Choosing N-representability conditions beyond P, Q and G: the valence electrons of AsS at 1.78 Å

AsS, with its nuclei 1.78 Å apart along z. We keep 11 electrons in 8 atom-centred combinations of ROHF/def2-SVP orbitals of the doublet, and freeze the other 38. They are 1 = sp(As→S), 2 = sp(S→As), 3 = sp(S), 4 = s(As), 5 = px(As), 6 = px(S), 7 = py(As), 8 = py(S).

H = Σ h_pq E_pq + ½ Σ (pq|rs)(E_pq E_rs − δ_qr E_ps), where E_pq = a_p†a_q + b_p†b_q, and a and b annihilate up and down electrons. Our bounds are for this finite model, defined by these rounded integrals, with h_pq = h_qp, (pq|rs) = (qp|rs) = (rs|pq) and all others zero. Repulsion integrals under 8 were replaced by their mean field. All energies are in millihartree.
h11 = −3735, h22 = −4509, h33 = −4042, h44 = −3455, h55 = −3254, h66 = −3885, h77 = −3308, h88 = −3935, h12 = −683, h13 = 52, h14 = −379, h23 = −282, h24 = 78, h34 = 92, h56 = −208, h78 = −142
(11|11) = 466, (11|22) = 399, (11|33) = 266, (11|44) = 378, (11|55) = 373, (11|66) = 305, (11|77) = 382, (11|88) = 310, (22|22) = 647, (22|33) = 431, (22|44) = 265, (22|55) = 294, (22|66) = 471, (22|77) = 302, (22|88) = 484, (33|33) = 567, (33|44) = 190, (33|55) = 214, (33|66) = 453, (33|77) = 219, (33|88) = 455, (44|44) = 479, (44|55) = 390, (44|66) = 220, (44|77) = 390, (44|88) = 222, (55|55) = 394, (55|66) = 251, (55|77) = 352, (55|88) = 246, (66|66) = 473, (66|77) = 249, (66|88) = 427, (77|77) = 403, (77|88) = 261, (88|88) = 488
(12|12) = 26, (13|13) = 16, (14|14) = 42, (15|15) = 37, (16|16) = 8, (17|17) = 42, (18|18) = 8, (23|23) = 25, (24|24) = 8, (26|26) = 54, (28|28) = 60, (36|36) = 77, (38|38) = 75, (45|45) = 77, (47|47) = 74, (57|57) = 23, (68|68) = 27
(11|12) = 52, (11|13) = −43, (11|14) = 44, (11|23) = 17, (11|34) = −12, (11|56) = 21, (11|78) = 17, (22|12) = 63, (22|13) = −16, (22|14) = 46, (22|23) = 44, (22|24) = −40, (22|34) = −14, (22|56) = 28, (22|78) = 18, (33|13) = 38, (33|14) = 31, (33|23) = −14, (33|24) = −30, (33|78) = −8, (44|13) = −36, (44|14) = −20, (44|23) = 16, (44|24) = 19, (55|12) = 20, (55|13) = −33, (55|14) = 22, (55|23) = 16, (55|34) = −8, (66|12) = 25, (66|14) = 35, (66|23) = 27, (66|24) = −29, (66|34) = −9, (66|56) = 14, (77|12) = 23, (77|13) = −34, (77|14) = 26, (77|23) = 16, (77|34) = −9, (77|56) = 8, (88|12) = 27, (88|14) = 36, (88|23) = 30, (88|24) = −30, (88|34) = −9, (88|56) = 13
(12|13) = −11, (12|14) = 17, (12|56) = 10, (12|78) = 9, (13|23) = −12, (14|24) = −13, (14|56) = 9, (14|78) = 8, (15|16) = 12, (15|26) = 17, (15|45) = 26, (16|26) = 9, (16|36) = 10, (16|45) = 13, (17|18) = 12, (17|28) = 19, (17|38) = 9, (17|47) = 30, (18|28) = 10, (18|38) = 9, (18|47) = 11, (25|26) = 11, (26|36) = 36, (26|45) = 10, (27|28) = 8, (28|38) = 39, (28|47) = 11, (35|36) = −9, (37|38) = −11, (45|46) = −8, (47|48) = −9

How cheaply can we bound the energy E of the lowest doublet to within 0.4? The variational 2-RDM (two-electron reduced density matrix) lower bound, or bootstrap, is a semidefinite program. Its unknowns are the one- and two-body moments (expectation values), and it minimizes ⟨H⟩ under conditions that the true state meets. The moments that it finds, the minimizer, need not be those of any state. They can be taken real, and averaged over spin rotations and the changes of orbitals' signs that leave H unchanged. For an open shell, averaging over rotations makes the program smaller but the bound weaker. We start with the sum rules ⟨N⟩ = 11, ⟨E_pq N⟩ = 11⟨E_pq⟩ and ⟨S²⟩ = ¾, and with ⟨O†O⟩ ≥ 0 for every O that removes two electrons (the P condition), adds two (Q) or moves one (G). At each step we try further conditions, going on to larger ones, up to a limit, if none gains much. We shortlist them by their results, and from that list keep the cheapest that meets the target, or else the cheapest that gains at least half as much as the best.

For orbital 1, say, α1 = a1†a1, β1 = b1†b1, α1′ = 1 − α1, n1 = E11, m1 = 2 − n1, q1 = n1 − 1, S1 is its spin, and z1 and s1 project on zero and single occupation. A configuration lists the number of electrons in each orbital. The upper bound comes from a trial state, here the lowest doublet eigenvector, at −25044.079. Its main configurations, with their weights rounded down, are 11221211 22.5%, 02221211 14.8%, 11221202 11.3%, 11222102 7.6%, 20221211 6.1%, 11222111 6.0%. Numbers are computed in floating point unless they are called proved. Proved bounds are rounded outwards. Unproved energies and gains can be off by 1 in their last digit, as we round them so that they add up. Working uses the printed numbers, an expectation value given without working uses the unrounded moments, and a 0 may be a small number rounded.

Step 1. P, Q and G give −25051.793, which leaves a gap of 7.714. We show a few of the moments, rounded, in units of 10⁻⁴. We mostly pick ones that differ a lot from the trial state's, or that a test below depends on.
moment | meaning | trial state | minimizer
q5 | excess electrons in px(As) | 2901 | 2395
s5 | px(As) singly occupied | 7088 | 7272
z4 | s(As) empty | 42 | 65
S4·S7 | spin correlation of s(As) and py(As) | −6 | −20
S5·S6 | spin correlation of px(As) and px(S) | 0 | −324
S5·S8 | spin correlation of px(As) and py(S) | −334 | −793
E56 | an electron from px(S) to px(As) | 4349 | 4638
Against the trial state, the minimizer changes the terms of H that move no electrons by −10.19. Among the others, it saves most on moving an electron from px(S) to px(As) (−6.25).

To find the numbered tests, we scan thousands of simple inequalities at the minimizer, and pick a few that it breaks, favouring short ones with a large estimated gain.

(1) X = m6 − q5, or 3 less the electrons in px(As) and px(S), takes integer values, so X² ≥ X.
⟨X⟩ = ⟨m6 − q5⟩ = 3246 − 2395 = 851
⟨X²⟩ = ⟨1 + m6 − s5 + 2 z6 − 2 q5m6⟩ = 10000 + 3246 − 7272 + 2(41) − 2(2810) = 436
⟨½X(X − 1)⟩ = ½(436) − ½(851) = −207.5, which is impossible. The trial state gives 7.6.

(2) An odd number of electrons in py(As) leaves a net spin. With Y = q7 and T = 2 S4 + S7, Y + 2Tz is odd, so its square is at least 1, and averaging over rotations gives 3Y² + 4T² ≥ 3.
⟨Y²⟩ = ⟨1 − s7⟩ = 10000 − 6045 = 3955
⟨T²⟩ = ⟨3 s4 + ¾ s7 + 4 S4·S7⟩ = 3(11) + ¾(6045) + 4(−20) ≈ 4487
⟨3Y² + 4T² − 3⟩ = 3(3955) + 4(4487) − 30000 = −187, which is impossible. The trial state gives 282. Mixing in 187/469 ≈ 40% of the trial state would repair it, so alone it can close at most that much of the gap.

Erdahl's T1 condition is ⟨O†O + OO†⟩ ≥ 0 for any sum O of products of three annihilators. The three-body terms cancel. T2 is like T1, but for products of a creator followed by two annihilators. Braces limit O to some orbitals. Three sets in braces give the orbitals for each of O's three factors. Doublet or quartet limits O to that spin. We can ask that a few orbitals have a positive reduced density matrix, with only the electron numbers and spins that the other orbitals can complete. Its higher moments are new unknowns, shared with any other condition on those orbitals. A triangle inequality says that the probabilities of an occupation pattern on three spin orbitals and of its opposite have a nonnegative sum.
A condition's cost is its number of Lagrange multipliers: one for an equation or inequality, and r(r + 1)/2 for each spin block with r rows, which makes 6304 for P, Q and G. Its least eigenvalue is that of its matrix at the current minimizer, in the moments' units, with a row for each distinct product of operators. Its gain is the rise in the bound when we add it and solve again. A density matrix has a row for each allowed state. Higher moments are chosen to make the least eigenvalue as large as possible, even where kept conditions share them.
To search for good orbitals for a type of condition, we estimate the gains of many choices, solve with up to three of the most promising, and list the best. Other candidates may just take the orbitals of a numbered test. In all we solve with 15 conditions, and list 10.
condition | cost | least eigenvalue | gain
(2) alone | 1 | – | 0.064
density matrix of {4,7} | 15 | −1.9 | 0.064
density matrix of {5,6} | 15 | −32 | 0.275
(1) for every choice of orbitals | 28 | – | 0.275
T1 on {5,6}{6,8}{5,7,8} | 130 | −136 | 0.244
quartet T2 on {1,2,3,4}†{1,4,7,8}{2,4,7,8} | 820 | −28 | 0.608
density matrix of {5,6,7,8} | 847 | −4.4 | 1.922
T1 on {4,5,6,7,8} | 875 | −137 | 0.509
all triangle inequalities | 1120 | −7.5 | 0.067
T2 on {4,7,8}†{1,2,4}{1,2,4,7} | 1206 | −17 | 0.432
We keep the density matrix of {5,6,7,8}, and the gap falls to 5.792.

Step 2.
moment | meaning | trial state | minimizer
z4 | s(As) empty | 42 | 71
S2·S5 | spin correlation of sp(S→As) and px(As) | −63 | −209
S5·S6 | spin correlation of px(As) and px(S) | 0 | −156
E56 | an electron from px(S) to px(As) | 4349 | 4483
E87m7 | an electron from py(As) to py(S), times holes in py(As) | 6179 | 5892

(3) This tests the amplitude for moving an electron from py(As) to py(S) with the T1 operators u = a7b7a8, v = a7a8b8 and w = a4b4a8, writing (u,v) for ⟨u†v + vu†⟩.
(u,u) = ⟨α7β7α8 + α7′β7′α8′⟩ = ⟨½ − ½ s7 + ½ q7q8⟩ = 5000 − ½(5867) + ½(−3951) = 91
(v,v) = ⟨α7α8β8 + α7′α8′β8′⟩ = ⟨½ − ½ s8 + ½ q7q8⟩ = 5000 − ½(5706) + ½(−3951) = 171.5
(w,w) = ⟨α4β4α8 + α4′β4′α8′⟩ = ⟨½ − ½ m4 + ½ q8 + z4 − ½ m4q8⟩ = 5000 − ½(156) + ½(3087) + 71 − ½(97) = 6488
(u,v) = ⟨b8†b7 − b8†b7α7 − b8†b7α8⟩ = ⟨−½ E87n8 + ½ E87m7⟩ = −½(6088) + ½(5892) = −98
(u,w) = ⟨a7†b7†b4a4⟩ = ⟨½ E74²⟩ = ½(−817) = −408.5
(v,w) = ⟨−a7†b8†b4a4⟩ = ⟨−½ E74E84⟩ = −½(731) = −365.5
For O = 10u + 7v + w, (O,O) = 100(91) + 49(171.5) + 6488 + 140(−98) + 20(−408.5) + 14(−365.5) = −3015.5, which is impossible. The trial state gives 2531. So alone it can close at most 3015.5/5546.5 ≈ 54% of the gap.

(4) The spin of s(As) can't pair fully with sp(As→S), px(As) and py(As) at once. They have spin j ≤ 3/2, and its product with a spin ½ is at least −(j + 1)/2. So S4·(S1 + S5 + S7) ≥ −(5/4) s4.
⟨(5/4) s4 + S1·S4 + S4·S5 + S4·S7⟩ = (5/4)(14) + (−5) + (−13) + (−16) = −16.5, which is impossible. The trial state gives 23.2. So alone it can close at most 16.5/39.7 ≈ 42% of the gap.

We solve with 12 conditions, and list 8.
condition | cost | least eigenvalue | gain
(4) alone | 1 | – | 0.037
(3) alone | 1 | – | 0.043
T1 on {7,8}{1,4,7}{1,4,8} | 181 | −24 | 0.055
quartet T2 on {1,2,3,4}†{1,4,7,8}{2,4,7,8} | 820 | −19 | 0.452
density matrix of {1,2,4,7} | 847 | −0.66 | 1.090
T1 on {2,3,4,7,8} | 875 | −31 | 0.088
quartet T2 on {1,2,4}†{1,4,5,7,8}{2,4,5,7,8} | 1035 | −16 | 0.471
T2 on {1,2,4,6}†{1,4}{1,2,5} | 1200 | −14 | 0.291
We keep the density matrix of {1,2,4,7}, and the gap falls to 4.702.

Step 3.
moment | meaning | trial state | minimizer
S1·S5 | spin correlation of sp(As→S) and px(As) | 60 | 123
S2·S5 | spin correlation of sp(S→As) and px(As) | −63 | −141
S5·S6 | spin correlation of px(As) and px(S) | 0 | −122
E23 | an electron from sp(S) to sp(S→As) | 4 | 12
E56 | an electron from px(S) to px(As) | 4349 | 4468

T2′ extends T2 by letting each of its two squares add its own single annihilators, on any of the same orbitals, to O.
We solve with 28 conditions, and list 12. From a long list like this one we also drop some at random, but never the best of all.
condition | cost | least eigenvalue | gain
quartet T1 on {1,2,3,4,5,6,8} | 630 | −4.4 | 0.012
density matrix of {1,2,3,8} | 847 | −0.18 | 0.380
T1 on {3,4,5,7,8} | 875 | −25 | 0.028
quartet T2 on {1,2,4}†{1,4,5,7,8}{2,4,5,7,8} | 1035 | −5.9 | 0.053
T2 on {4,7,8}†{1,2,4}{1,2,4,7} | 1206 | −14 | 0.110
quartet T1 | 1596 | −4.4 | 0.012
T2′ on {2,4,7,8}†{1,2,7}{1,4,7} | 2511 | −14 | 0.112
T2′ on {1,2,3,8} | 2928 | −7.0 | 0.148
T2 on {1,4,7,8}†{1,4,7}{1,2,3,7,8} | 6636 | −19 | 0.306
all of T1 | 15792 | −32 | 0.282
T2 on {1,2,4,7,8}†{1,4,5,7,8}{1,2,4,5,7,8} | 18250 | −43 | 0.431
T2 on {1,2,4,5,6,7,8}†{1,2,4,7}{2,4,5,6,7,8} | 45402 | −25 | 1.000
The last addition has cut the gain of quartet T2 on {1,2,4}†{1,4,5,7,8}{2,4,5,7,8} from 0.471 to 0.053. We keep T2 on {1,2,4,5,6,7,8}†{1,2,4,7}{2,4,5,6,7,8}, and the gap falls to 3.702.

Step 4.
moment | meaning | trial state | minimizer
S2·S5 | spin correlation of sp(S→As) and px(As) | −63 | −112
S5·S6 | spin correlation of px(As) and px(S) | 0 | −67
S5·S7 | spin correlation of px(As) and py(As) | 303 | 382
E23 | an electron from sp(S) to sp(S→As) | 4 | 30
E56 | an electron from px(S) to px(As) | 4349 | 4411
Against the trial state, the minimizer changes the terms of H that move no electrons by −1.93. Among the others, it saves most on moving an electron from sp(S) to sp(S→As) (−1.75), then an electron from px(S) to px(As) (−1.36), then an electron from s(As) to sp(As→S) (−0.55).

condition | cost | least eigenvalue | gain
all of T1 | 15792 | −15 | 0.144
T2 on {1,2,4,7,8}†{1,4,5,7,8}{1,2,4,5,7,8} | 18250 | −7.4 | 0.021
quartet T2 | 25200 | −11 | 0.860
We keep quartet T2, and the gap falls to 2.842.

In one more step we solve with 3 conditions, but the one that we would keep narrows the gap by only 1%. We stop without it.

These four additions cost 72296, and fall short of the target. Leaving out each addition in turn would lose 0.952, 0.148, 0.391 and 0.860. For comparison, P, Q and G would leave 6.707 with all of T1 at a cost of 15792, or 0.385 with all of T2′ at a cost of 164856.

For the member of the multiplet with Sz = S, which S₊ annihilates, instead of the average over rotations, P, Q and G alone would cost 18200 and leave an energy gap of 3.907.

For the conditions that we kept, the Lagrange multipliers write H as a constant plus terms with nonnegative expectation values (a sum-of-squares certificate, too long to print). Rounding them and the trial state, checking in exact arithmetic and rounding the result outwards proves −25046.922 ≤ E ≤ −25044.078.
Evaluating the certificate in the trial state shows where the remaining gap is, rounded so as to add up: 0.086 in P, 0.291 in Q, 0.642 in G, 0.289 in the density matrix of {5,6,7,8}, 0.079 in the density matrix of {1,2,4,7}, 0.691 in T2 on {1,2,4,5,6,7,8}†{1,2,4,7}{2,4,5,6,7,8} and 0.764 in quartet T2.